Two-electron density-matrix bounds for quartet TaC at 3 Å, (9e, 10o)

The bond is stretched from 1.79 to 3 Å. H is the Coulomb Hamiltonian of 9 electrons in the 10 natural orbitals of a ⁴A₂ CASSCF/def2-SVP (core potential on Ta) solution, with 5 inner orbitals (3 a₁, 1 b₁, 1 b₂) kept full. This finite model is defined by its integrals in double precision, and its lower bounds say nothing about the continuum.

Orbitals (C2v labels; main atomic weights; outer means beyond the valence shells):
1 (a₁): C 2sσ
2 (a₁): σ; Ta 6s 67%, C 2p 23%
3 (b₁), 4 (b₂): π; Ta 5d 56%, C 2p 44%
5 (a₂): Ta 5dδ
6 (b₁), 7 (b₂): π*; C 2p 54%, Ta 5d 44%
8 (a₁): σ*; C 2p 55%, Ta 6s 21%, non-valence 12%
9 (a₁): partly outer σ
10 (a₁): outer C sσ

The determinant Φ with occupations |2212110000⟩ and unpaired spins up lies at −93.7323 hartree. E is H's lowest quartet eigenvalue, in millihartree (mEh) from there, and −E will be called the correlation energy. How closely does each positivity condition bound E, and what does it forbid?

Energy bounds are rounded outwards (lower ones down, upper ones up). The gaps and percentages that follow come from the printed numbers, and are rounded down where marked ≥.

⟨H⟩ is linear in the one- and two-electron density matrices (the moments), so its minimum under conditions that every state obeys is a lower bound, here certified in interval arithmetic. The minimizing moments are called the optimum. With annihilators a, occupations n = a†a and their total N, ⟨B†B⟩ ≥ 0 for any linear combination B of monomials aa (D), a†a† (Q) or a†a (G). For aaa (T1) or a†aa (T2), the three-electron terms cancel in ⟨B†B + BB†⟩ ≥ 0. T2′ is ⟨B†B + CC†⟩ ≥ 0, where C is of type a†aa and B adds single annihilators to it. The moments are averaged over the quartet (Ψ's below, too), and obey the sum rules ⟨S²⟩ = 15/4 and ⟨X(N − 9)⟩ = 0 for X = 1 or a†a. So the 9 electrons form 21/2 singlet and 51/2 triplet pairs, and the 11 holes 16 and 39. The 755 distinct moments fill blocks of these sizes.
operators | A₁ | A₂ | B₁ | B₂
D, Q, spin 0 | 22 | 9 | 12 | 12
D, Q, spin 1 | 12 | 9 | 12 | 12
G, spin 0 | 34 | 18 | 24 | 24
G, spin 1 | 34 | 18 | 24 | 24
T1, spin 1/2 | 93 | 73 | 82 | 82
T1, spin 3/2 | 24 | 32 | 32 | 32
T2, spin 1/2 | 284 | 220 | 248 | 248
T2, spin 3/2 | 117 | 105 | 114 | 114

Full CI (5,008 ⁴A₂ functions) gives a state Ψ with the leading weights |2212110000⟩ 0.174, |2221101000⟩ 0.174, |2211111000⟩ 0.088, |2201121000⟩ 0.086, |2210112000⟩ 0.086, |2111111100⟩ 0.058 and occupations 1.963, 1.525, 1.159, 1.159, 1.000, 0.841, 0.841, 0.477, 0.029, 0.006. With such a weight, Φ may lie well above the Hartree–Fock determinant, which would make relative gaps look smaller. Another quartet lies only about 29 mEh higher, so an optimum may resemble a mixture of states more than Ψ. Ψ proves E ≤ −244.45 and is numerically exact, so a lower bound's gap to that is its own slack. Among cheaper upper bounds, CISD (267 functions) gives −189, CISDT (1,260 functions) gives −212 and CISDTQ (3,073 functions) gives −240.9, with excitations counted by orbital occupations.

In the ladder, Pauli caps each spin orbital at one electron. An eigenvalue is the least value of a condition's mean square over B with coefficients of norm 1, and the last column has those below −10⁻⁵ of the next two conditions, at each optimum.
conditions | E ≥ | gap | gap over −E | seconds | eigenvalues
D | −5816 | 5571.55 | 2279% | 0.2 | Q −3.5, G −16
D+Pauli | −4930 | 4685.55 | 1917% | 0.2 | Q −1.0, G −7.0
DQ | −3504 | 3259.55 | 1333% | 0.2 | G −3.5, T1 −0.50
DG | −317.8 | 73.35 | 30% | 0.3 | Q −0.16, T1 −0.17
DQG | −286.9 | 42.45 | 17% | 0.4 | T1 −0.071, T2 −0.095
DQG+T1 | −270.4 | 25.95 | 11% | 0.9 | T2 −0.049, T2′ −0.059
DQG+T2 | −258.93 | 14.48 | 5.9% | 6.5 | T1 −0.014, T2′ −0.010
DQG+T1+T2 | −257.24 | 12.79 | 5.2% | 7.1 | T2′ −0.011
DQG+T1+T2′ | −253.09 | 8.64 | 3.5% | 7.5 | –

D alone lets orbital 5 [Ta 5dδ] hold 4.50 electrons, and Pauli closes 16% of the D gap.

The D+Pauli optimum violates Q, for example on orbital 5 [Ta 5dδ]. For B = a†₅↑a†₅↓, B†B = (1−n₅↑)(1−n₅↓) = 1 − n₅↑ − n₅↓ + n₅↑n₅↓ has the rounded mean 0.000 in Ψ, but −1.000 in that optimum. In all, Q closes 30% of the D+Pauli gap. Imposing this inequality alone gives E ≥ −4871, or 4.1% of the gain from Q.

The DQ optimum violates G, for example on orbitals 4 [π] and 7 [π*]. For B = a†₄↑a₇↑, B†B = (1−n₄↑)n₇↑ = n₇↑ − n₄↑n₇↑ has the mean 0.247 in Ψ, but −1.981 in that optimum. In all, G closes 99% of the DQ gap. Imposing this inequality alone gives E ≥ −3494, or 0.3% of the gain from G. All of G on these 2 orbitals gives E ≥ −3491, or 0.4% of that gain.

The DG optimum violates Q, for example on orbitals 2 [σ] and 8 [σ*]. Take B₁ = a†₈↑a†₈↓ and B₂ = a†₂↑a†₂↓.
rounded mean of | Ψ | DG
B₁†B₁ = (1−n₈↑)(1−n₈↓) = 1 − n₈↑ − n₈↓ + n₈↑n₈↓ | 0.618 | 0.495
B₂†B₂ = (1−n₂↑)(1−n₂↓) = 1 − n₂↑ − n₂↓ + n₂↑n₂↓ | 0.093 | 0.100
B₁†B₂ = a₈↓a₈↑a†₂↑a†₂↓ = a†₂↑a†₂↓a₈↓a₈↑ | −0.234 | −0.287
In the last column the cross term's size exceeds the Cauchy–Schwarz limit √(0.495×0.100) = 0.222. For B = B₁ + 2B₂, ⟨B†B⟩ = 0.495 + 4×0.100 − 4×0.287 = −0.253, against 0.054 in Ψ. In all, Q closes 42% of the DG gap. Imposing this 2×2 block alone gives E ≥ −317.3, or 1.6% of the gain from Q. All of Q on these 2 orbitals gives E ≥ −316.4, or 4.5% of that gain.

The DQG optimum violates T1, for example on orbitals 2 [σ] and 8 [σ*]. For B = a₈↓a₈↑a₂↑ (braces are anticommutators), {B†, B} = n₂↑n₈↑n₈↓ + (1−n₂↑)(1−n₈↑)(1−n₈↓) = 1 − n₂↑ − n₈↑ − n₈↓ + n₂↑n₈↑ + n₂↑n₈↓ + n₈↑n₈↓ has the mean 0.005 in Ψ, but −0.049 in that optimum. In all, T1 closes 39% of the DQG gap. Imposing this inequality alone gives E ≥ −286.5, or 2.4% of the gain from T1. All of T1 on these 2 orbitals gives E ≥ −286.5, or 2.4% of that gain.

The DQG optimum violates T2, for example on orbitals 3, 4 [π] and 6, 7 [π*]. Take B₁ = a†₆↓a₄↓a₄↑, B₂ = a†₃↓a₇↑a₄↓ and B₃ = a†₃↑a₇↑a₄↑.
rounded mean of | Ψ | DQG
{B₁†, B₁} = n₄↑n₄↓(1−n₆↓) + (1−n₄↑)(1−n₄↓)n₆↓ = n₆↓ + n₄↑n₄↓ − n₄↑n₆↓ − n₄↓n₆↓ | 0.248 | 0.287
{B₂†, B₂} = (1−n₃↓)n₄↓n₇↑ + n₃↓(1−n₄↓)(1−n₇↑) | 0.089 | 0.077
{B₃†, B₃} = (1−n₃↑)n₄↑n₇↑ + n₃↑(1−n₄↑)(1−n₇↑) | 0.162 | 0.069
{B₁†, B₂} = [n₄↓ + (1−n₄↓)]a†₃↓a†₄↑a₇↑a₆↓ = a†₃↓a†₄↑a₇↑a₆↓ | −0.076 | −0.097
{B₁†, B₃} = −[n₄↑ + (1−n₄↑)]a†₃↑a†₄↓a₇↑a₆↓ = −a†₃↑a†₄↓a₇↑a₆↓ | −0.148 | −0.090
{B₂†, B₃} = −[n₇↑ + (1−n₇↑)]a†₃↑a†₄↓a₄↑a₃↓ = −a†₃↑a†₄↓a₄↑a₃↓ | −0.011 | −0.054
For B = B₁ + 2B₂ + 2B₃, the last column gives ⟨B†B + BB†⟩ = 0.287 + 4×0.077 + 4×0.069 − 4×0.097 − 4×0.090 − 8×0.054 = −0.309, against 0.268 in Ψ. In all, T2 closes 66% of the DQG gap. Imposing this 3×3 block alone gives E ≥ −286.7, or 0.7% of the gain from T2. All of T2 on these 4 orbitals gives E ≥ −285.9, or 3.6% of that gain.

The DQG+T1 optimum violates T2, for example on orbitals 1 [C 2sσ], 2 [σ] and 9 [partly outer σ]. Take B₁ = a†₂↓a₉↑a₁↑ and B₂ = a†₁↓a₉↑a₁↑.
rounded mean of | Ψ | DQG+T1
{B₁†, B₁} = n₁↑(1−n₂↓)n₉↑ + (1−n₁↑)n₂↓(1−n₉↑) = n₂↓ − n₁↑n₂↓ + n₁↑n₉↑ − n₂↓n₉↑ | 0.0083 | 0.0110
{B₂†, B₂} = n₁↑(1−n₁↓)n₉↑ + (1−n₁↑)n₁↓(1−n₉↑) | 0.0106 | 0.0031
{B₁†, B₂} = −[n₁↑n₉↑ − (1−n₁↑)(1−n₉↑)]a†₁↓a₂↓ = (1 − n₁↑ − n₉↑)a†₁↓a₂↓ | 0.0014 | 0.0080
In the last column the cross term's size exceeds the Cauchy–Schwarz limit √(0.0110×0.0031) = 0.0058. For B = B₁ − 2B₂, ⟨B†B + BB†⟩ = 0.0110 + 4×0.0031 − 4×0.0080 = −0.0086, against 0.0451 in Ψ. In all, T2 closes 51% of the DQG+T1 gap. Imposing this 2×2 block alone gains next to nothing. All of T2 on these 3 orbitals gives E ≥ −269.7, or 5.3% of the gain from T2.

T2′ closes 32% of the DQG+T1+T2 gap. Its eigenvalue −0.011 at that optimum belongs to B = 0.84 a₉↑ − 0.17 a†₈↓a₈↑a₂↓ + 0.12 n₈↓a₂↑ + 0.11 a†₉↓a₈↓a₈↑ + …

The optima's moments, here and above, are uncertified. In this selection, n with no arrow counts both spins, and S is an orbital's spin.
rounded mean of | Ψ | DQG+T1+T2′ | DQG+T1 | DQG | DQ
n₁ | 1.963 | 1.952 | 1.940 | 1.915 | 0.944
n₂ | 1.525 | 1.586 | 1.619 | 1.688 | 0.957
n₃, n₄ | 1.159 | 1.206 | 1.205 | 1.228 | 1.000
n₅ | 1.000 | 1.002 | 1.004 | 0.999 | 1.000
n₆, n₇ | 0.841 | 0.726 | 0.663 | 0.627 | 1.000
n₈ | 0.477 | 0.548 | 0.638 | 0.616 | 0.921
n₉ | 0.029 | 0.039 | 0.052 | 0.060 | 0.638
n₁₀ | 0.006 | 0.007 | 0.009 | 0.011 | 0.540
a†₈↑a†₈↓a₂↓a₂↑ | −0.234 | −0.218 | −0.218 | −0.238 | −0.108
a†₆↑a†₆↓a₃↓a₃↑ | −0.224 | −0.233 | −0.216 | −0.259 | −0.064
a†₉↑a†₉↓a₁↓a₁↑ | −0.062 | −0.062 | −0.073 | −0.086 | 0.034
S₃·S₆ | 0.128 | 0.095 | 0.087 | 0.066 | 1.860
S₂·S₈ | 0.066 | 0.039 | 0.024 | 0.005 | 0.256

So −253.09 ≤ E ≤ −244.45. CISD provably holds at least 189/286.9 ≥ 65.8% of the correlation energy by DQG, and 189/253.09 ≥ 74.6% by DQG+T1+T2′.